Cutting a nine-site piece of the triangular lattice into fragments: lower bounds in the extended Hubbard model

The sites, with one orbital each, lie on a triangular grid:

 1   2   3
   4   5   6
     7   8   9

The 16 nearest-neighbour bonds are 1–2–3, 4–5–6, 7–8–9, 1–4, 2–4, 2–5, 3–5, 3–6, 4–7, 5–7, 5–8, 6–8 and 6–9. The Hamiltonian is H = −t Σ hᵢⱼ + U Σ nᵢ↑nᵢ↓ + V Σ (nᵢ − 1)(nⱼ − 1), where hᵢⱼ = Σσ (c†ᵢσ cⱼσ + h.c.) hops along a bond. Here t = 1, U = 3 and V = 0.5 on the bonds, so energies are in units of t.

We bound E₀, the lowest energy of this finite lattice model with 10 electrons, using interacting pieces of at most four sites.

Bounds are rounded outwards (lower ones down, upper ones up). Gaps and percentages come from the printed numbers.

From above, the best determinant found, with Sᶻ = 1, gives −5.392 and a Lanczos vector of spin 1 over 15,876 determinants gives E₀ ≤ −6.005, with a hopping energy of −11.8. For a lower bound, put xᵢ = nᵢ − 1 and qᵢ = xᵢ²/2. Since Σxᵢ = 1, the on-site terms equal 3Σqᵢ + 1.5, and any multiple μ(Σxᵢ − 1) can be subtracted. If H is cut into pieces, E₀ is at least the sum of their lowest eigenvalues, each taken over all electron numbers N and spins S (Anderson's bound).

Start with the bonds. Each term is shared equally among those of the 16 pieces that contain it. Here μ = 3.6, which leaves a constant of 5.1. Like pieces share a row.

piece | how many | N, S | energy ≥
−h₁₂ + 1.5q₁ + 0.75q₂ − 1.8x₁ − 0.9x₂ + 0.5x₁x₂ | 4 | 2, 0 | −1.857
−h₂₃ + 0.75q₂ + q₃ − 0.9x₂ − 1.2x₃ + 0.5x₂x₃ | 4 | 2, 0 | −1.840
−h₂₄ + 0.75(q₂ + q₄) − 0.9(x₂ + x₄) + 0.5x₂x₄ | 2 | 2, 0 | −1.879
−h₂₅ + 0.75q₂ + 0.5q₅ − 0.9x₂ − 0.6x₅ + 0.5x₂x₅ | 4 | 2, 0 | −1.960
−h₃₅ + q₃ + 0.5q₅ − 1.2x₃ − 0.6x₅ + 0.5x₃x₅ | 2 | 2, 0 | −1.958

So E₀ ≥ 5.1 − 4×1.857 − 4×1.840 − 2×1.879 − 4×1.960 − 2×1.958 = −25.202. The pieces' ground states disagree: ⟨q₃⟩ is 0.231 in {2, 3} but 0.253 in {3, 5} (the symmetry-averaged trial state has 0.181). Moving a little of a term to the piece where it contributes the higher energy raises the sum.

The next table tunes the shares, then adds a free-electron piece that spans the whole graph (its minimum is −Σ|one-electron levels|), and then lets overlapping pieces trade terms Sᵢ·Sⱼ, xᵢxⱼ and longer hops that cancel in the sum. Each entry has its own tuned μ.

pieces | how many | sites in each | equal | tuned | free piece | trades | gap/hopping energy | seconds
bonds | 16 | 2 | −25.15 | −24.79 | −9.32 | −9.32 | 28% | 0.5
connected triples | 31 | 3 | −15.69 | −9.90 | −8.16 | −8.16 | 18% | 2.9
triangles | 8 | 3 | −10.96 | −9.94 | −8.16 | −8.16 | 18% | 0.6
connected sets of four | 52 | 4 | −14.13 | −7.77 | −7.50 | −7.41 | 12% | 10
fused triangles (joined in pairs where they share a bond) | 8 | 4 | −9.86 | −7.77 | −7.50 | −7.43 | 12% | 0.9

For the connected sets of four, the three steps remove 78%, 3% and 1% of the equal shares' gap.

Here is a whole certificate on the fused triangles, with the shares from the column “trades” rounded. Here μ = 1.45, which leaves a constant of 2.95. Four pieces are left with no terms. Copies are images under the symmetries of H. A piece's slack is its mean in the symmetry-averaged trial state less its bound.

piece | copies | N, S | energy ≥ | slack
−0.7(h₁₂ + h₁₄) − 0.1h₁₅ − 0.6h₂₄ − 0.15(h₂₅ + h₄₅) + 3q₁ + 1.9(q₂ + q₄) + 0.35q₅ − 1.25x₁ − 0.75(x₂ + x₄) − 0.1x₅ + 0.5(x₁x₂ + x₁x₄ + x₂x₄) + 0.3(x₂x₅ + x₄x₅) | 2 | 4, 0 | −1.196 | 0.233
−0.65(h₂₃ + h₃₆) − 0.45(h₂₅ + h₅₆) − 0.15h₂₆ − 0.7h₃₅ + 1.1(q₂ + q₆) + 3q₃ + 1.15q₅ − 0.45(x₂ + x₆) − 1.1x₃ − 0.5x₅ + 0.5(x₂x₃ + x₃x₅ + x₃x₆) + 0.2(x₂x₅ + x₅x₆) | 2 | 4, 0 | −1.618 | 0.335
−0.3(h₁₂ + h₁₄ + h₃₅ + h₅₇ + h₆₉ + h₈₉) + 0.1(h₁₅ + h₅₉) − 0.35(h₂₃ + h₃₆ + h₄₇ + h₇₈) − 0.4(h₂₄ + h₂₅ + h₄₅ + h₅₆ + h₅₈ + h₆₈) + 0.15(h₂₆ + h₄₈) − 0.2(x₁ + x₉) − 0.25(x₂ + x₄ + x₅ + x₆ + x₈) − 0.35(x₃ + x₇) | 1 | free | −4.825 | 0.361

So E₀ ≥ 2.95 − 2×1.196 − 2×1.618 − 4.825 = −7.503. The slacks of all copies add up to 1.497, which is this certificate's gap up to rounding, and 45% of that lies in the piece on {2, 3, 5, 6} and its image. The best entry in the table of all the cuts gives −7.41 ≤ E₀ ≤ −6.005.